Weighted cluster bounds for the Hubbard model on the maple-leaf lattice at n = 19/12

Spin-½ electrons move on an infinite two-dimensional lattice with sites A, B, C, D, E and F in each cell. Each cell's bonds, with the far end's cell offset in brackets, are of three types:
  α: A–B, A–F, B–C, C–D, D–E, E–F
  β: A–D(1,0), B–E(0,1), F–C(1,−1)
  γ: A–E(1,0), B–D(1,0), B–F(0,1), C–E(0,1), A–C(1,−1), F–D(1,−1)
Each site has five bonds.

  H = −Σ_bonds t T_ij + Σ_sites U d_i,

with T_ij = Σ_σ (c†_iσ c_jσ + h.c.), n_i = n_i↑ + n_i↓ and d_i = n_i↑ n_i↓. Here t = 1 and U = 8. There are n = 19/12 electrons per site, or 19/2 per cell, and e is the ground-state energy per site. How well do clusters of 2 to 8 sites, and stars, bound e from below?

Bounds are rounded outwards (lower ones down, upper ones up), and levels are rounded down unless marked “about”. Unless stated otherwise, gaps and percentages come from the printed numbers.

Single bonds. Sharing each site's terms equally among its bonds writes H − μ Σ n_i, with μ = 13, as a sum of two-site operators h.
  α, 6 per cell: h = −T_12 + 1.6(d_1 + d_2) − 2.6(n_1 + n_2). With N = 0 to 4 electrons the lowest levels are 0, −3.6, −4.4 − 0.4√29 ≥ −6.5541, −7.2 and −7.2.
  β, 3 per cell: the same h as α.
  γ, 6 per cell: the same h as α.
A cell has ⟨Σ n_i⟩ = 9.5, so e ≥ [6 × (−7.2) + 3 × (−7.2) + 6 × (−7.2) + 13 × 9.5]/6 ≥ 2.5833.

Stars. Give each site its own terms, with μ = 9, and half of each of its bonds. Its neighbours then enter through a single orbital 2, with hopping ½√(Σt²).
  Σt² = 5 × 1², so h = −√1.25 T_12 + 8 d_1 − 9 n_1, with lowest levels 0, −4.5 − 0.5√86 ≥ −9.1369, −11.2395, −9.5 − 0.5√6 ≥ −10.7248 and −10 for N = 0 to 4.
So e ≥ [6 × (−11.2395) + 9 × 9.5]/6 = 3.0105.

Upper bounds come from trial states. Uncorrelated sites, filled at random so as to minimize just the on-site terms, have energy 14/3. A Hartree–Fock state (local spins up to 0.21, a net spin of 0.21 per site) gives e ≤ 3.8355. Separate strips holding 13/15 of the bonds, in matrix-product states of bond dimension 50, give e ≤ 3.8982. A gap is the distance from a lower bound to 3.8355, relative to the energy 14/3 − 3.8355 ≈ 0.8312 gained over the uncorrelated sites.

Anderson's clusters. Averaging a ground state over the lattice's symmetries keeps its energy and gives equivalent terms equal means. All sites are equivalent. So if a cluster operator h has the same total coefficient, for each type of term, as one cell of H − μ Σ n_i, then 6e − 9.5μ = ⟨h⟩, which is at least the lowest level λ of h over all sectors of particle number and Sᶻ. Each bound has its own best μ, and a cluster's means refer to a mixture of the lowest states of h with the right density. The table gives the lower bound on e when each total is shared equally, and when the shares are optimized. Sites are named by position, so B10 is site B of cell (1,0).
row | sites | shape | bonds | largest sector | equal weights | optimized | gap | seconds
(a) | A00 B00 D10 | triangle | 1α 1β 1γ | 9 | 3.3545 | 3.4388 | 48% | <0.1
(b) | A00 B00 F01 D10 | two triangles | 1α 1β 3γ | 36 | 3.1716 | 3.5382 | 36% | 0.1
(c) | A00 B00 E01 F01 D10 | three triangles | 2α 2β 3γ | 100 | 3.4428 | 3.5669 | 32% | 0.3
(d) | A00 B00 E01 F01 C10 D10 | four triangles | 3α 3β 3γ | 400 | 3.5328 | 3.5777 | 31% | 0.2
(e) | A00 B00 C00 E01 F01 D10 | four triangles | 3α 2β 4γ | 400 | 3.5311 | 3.6273 | 25% | 0.5
(f) | A00 B00 C00 E01 F01 C10 D10 | five triangles | 4α 3β 4γ | 1225 | 3.5212 | 3.6385 | 24% | 2
(g) | A01 B01 F01 F02 C10 C11 D11 E11 | six triangles | 4α 3β 6γ | 4900 | 3.5275 | 3.6575 | 21% | 10
With equal weights (b), (f) and (g) each lose to some smaller cluster. Optimized, (b) with 4 sites beats every equal-weight row.

Number the sites as listed, from 1. Row (a) has bonds α 12, β 13, γ 23. Its optimized weights, at μ = 10.48, round to
  h = −6 T_12 − 3 T_13 − 6 T_23 + 16.98 d_1 + 14.04 d_2 + 16.98 d_3 − 19.98 n_1 − 22.92 n_2 − 19.98 n_3.
With 0, 1, 2, … electrons the lowest levels are about 0.00, −31.44, −58.77, −72.53, −78.927, −78.927, −77.76. The proved minimum gives e ≥ [−78.9267 + 10.48 × 9.5]/6 ≥ 3.4388.

Row (d) has bonds α 12 34 56, β 16 23 45, γ 24 26 46. Its optimized weights, at μ = 10.04, round to
  h = −6(T_12 + T_34 + T_56)/3 − 3(T_16 + T_23 + T_45)/3 − 6(T_24 + T_26 + T_46)/3 + 25.06(d_1 + d_3 + d_5)/3 + 22.94(d_2 + d_4 + d_6)/3 − 29.06(n_1 + n_3 + n_5)/3 − 31.18(n_2 + n_4 + n_6)/3.
The levels are about 0.00, −15.85, −30.52, −40.77, −50.87, −59.45, −67.10, −70.75, −72.77, −73.914, −73.913, −73.20, −72.48. The proved minimum gives e ≥ [−73.9140 + 10.04 × 9.5]/6 ≥ 3.5776. A separate certificate, not shown, has less rounded coefficients, and its own minimum over all particle numbers gives 3.5777.

Row (e) has bonds α 12 23 45, β 16 24, γ 25 26 34 56. Its optimized weights, at μ = 9.79, round to
  h = −2.1 T_12 − 2.48 T_23 − 1.42 T_45 − T_16 − 2 T_24 − 1.99 T_25 − 1.79 T_26 − 1.46 T_34 − 0.76 T_56 + 6.14 d_1 + 14.35 d_2 + 10.68 d_3 + 3.8 d_4 + 10.46 d_5 + 2.57 d_6 − 7.13 n_1 − 18.65 n_2 − 12.09 n_3 − 5.39 n_4 − 11.84 n_5 − 3.64 n_6.
The levels are about 0.00, −20.87, −36.32, −47.50, −55.82, −62.04, −66.40, −69.10, −70.65, −71.243, −71.240, −70.84, −69.48. The proved minimum gives e ≥ [−71.2427 + 9.79 × 9.5]/6 ≥ 3.6270. A separate certificate with less rounded coefficients gives 3.6273.

Row (f) has bonds α 12 23 45 67, β 17 24 56, γ 25 27 34 57. In its certificate, at μ = 9.75, h is the sum over rows of the coefficient times the average of the operators.
operators | equal share | mean at equal shares (uncertified) | optimized coefficient, rounded
T_ij on α bonds, total −6:
  T_12 | 1/4 | 0.50 | −1.83
  T_23 | 1/4 | 0.78 | −2.12
  T_45 | 1/4 | 0.77 | −1.25
  T_67 | 1/4 | 0.69 | −0.8
T_ij on β bonds, total −3:
  T_17 | 1/3 | 0.30 | −0.79
  T_24 | 1/3 | −0.46 | −1.72
  T_56 | 1/3 | 0.16 | −0.49
T_ij on γ bonds, total −6:
  T_25 | 1/4 | 0.69 | −1.85
  T_27 | 1/4 | 0.38 | −1.81
  T_34 | 1/4 | 0.65 | −1.07
  T_57 | 1/4 | 0.36 | −1.27
d_i, total 48:
  d_1 | 1/7 | 0.76 | 4.75
  d_2 | 1/7 | 0.48 | 17.59
  d_3 | 1/7 | 0.60 | 10.57
  d_4 | 1/7 | 0.65 | 2.61
  d_5 | 1/7 | 0.51 | 10.18
  d_6 | 1/7 | 0.72 | 1.01
  d_7 | 1/7 | 0.41 | 1.29
n_i, total −58.5:
  n_1 | 1/7 | 1.76 | −5.71
  n_2 | 1/7 | 1.46 | −21.09
  n_3 | 1/7 | 1.59 | −11.64
  n_4 | 1/7 | 1.65 | −3.85
  n_5 | 1/7 | 1.49 | −11.73
  n_6 | 1/7 | 1.72 | −1.54
  n_7 | 1/7 | 1.41 | −2.94
The levels are about 0.00, −22.51, −37.03, −48.13, −55.36, −60.40, −64.45, −66.98, −68.95, −70.15, −70.70, −70.795, −70.792, −70.28, −69.00. The proved minimum gives e ≥ [−70.7947 + 9.75 × 9.5]/6 ≥ 3.6383. A separate certificate with less rounded coefficients gives 3.6385. Equal weights let ⟨T_17⟩ exceed ⟨T_24⟩ by 0.76, and the optimum brings both to about 0.12.

Reweighting (f) gains 0.1173, or 37% of its gap at equal weights. By the unrounded bounds of separate runs, reweighting only T_ij gives 43% of that gain, only n_i gives 31% and only d_i gives 30%. Reweighting all but T_ij gives 41%, all but n_i gives 87% and all but d_i gives 90%.

The gap 0.1970 of (f) splits among the terms of H by the difference of their uncertified means:
term | coefficient per site | mean in the bound | in the best trial state | part of the gap
T_ij on α bonds | −1 | 0.6441 | 0.4127 | 0.231
T_ij on β bonds | −0.5 | 0.1237 | 0.2858 | −0.081
T_ij on γ bonds | −1 | 0.3486 | 0.2756 | 0.073
d_i | 8 | 0.5866 | 0.5833 | −0.026

Result: 3.6575 ≤ e ≤ 3.8355, a gap of 21%. The lower bound comes from row (g), by a separate certificate that is not shown.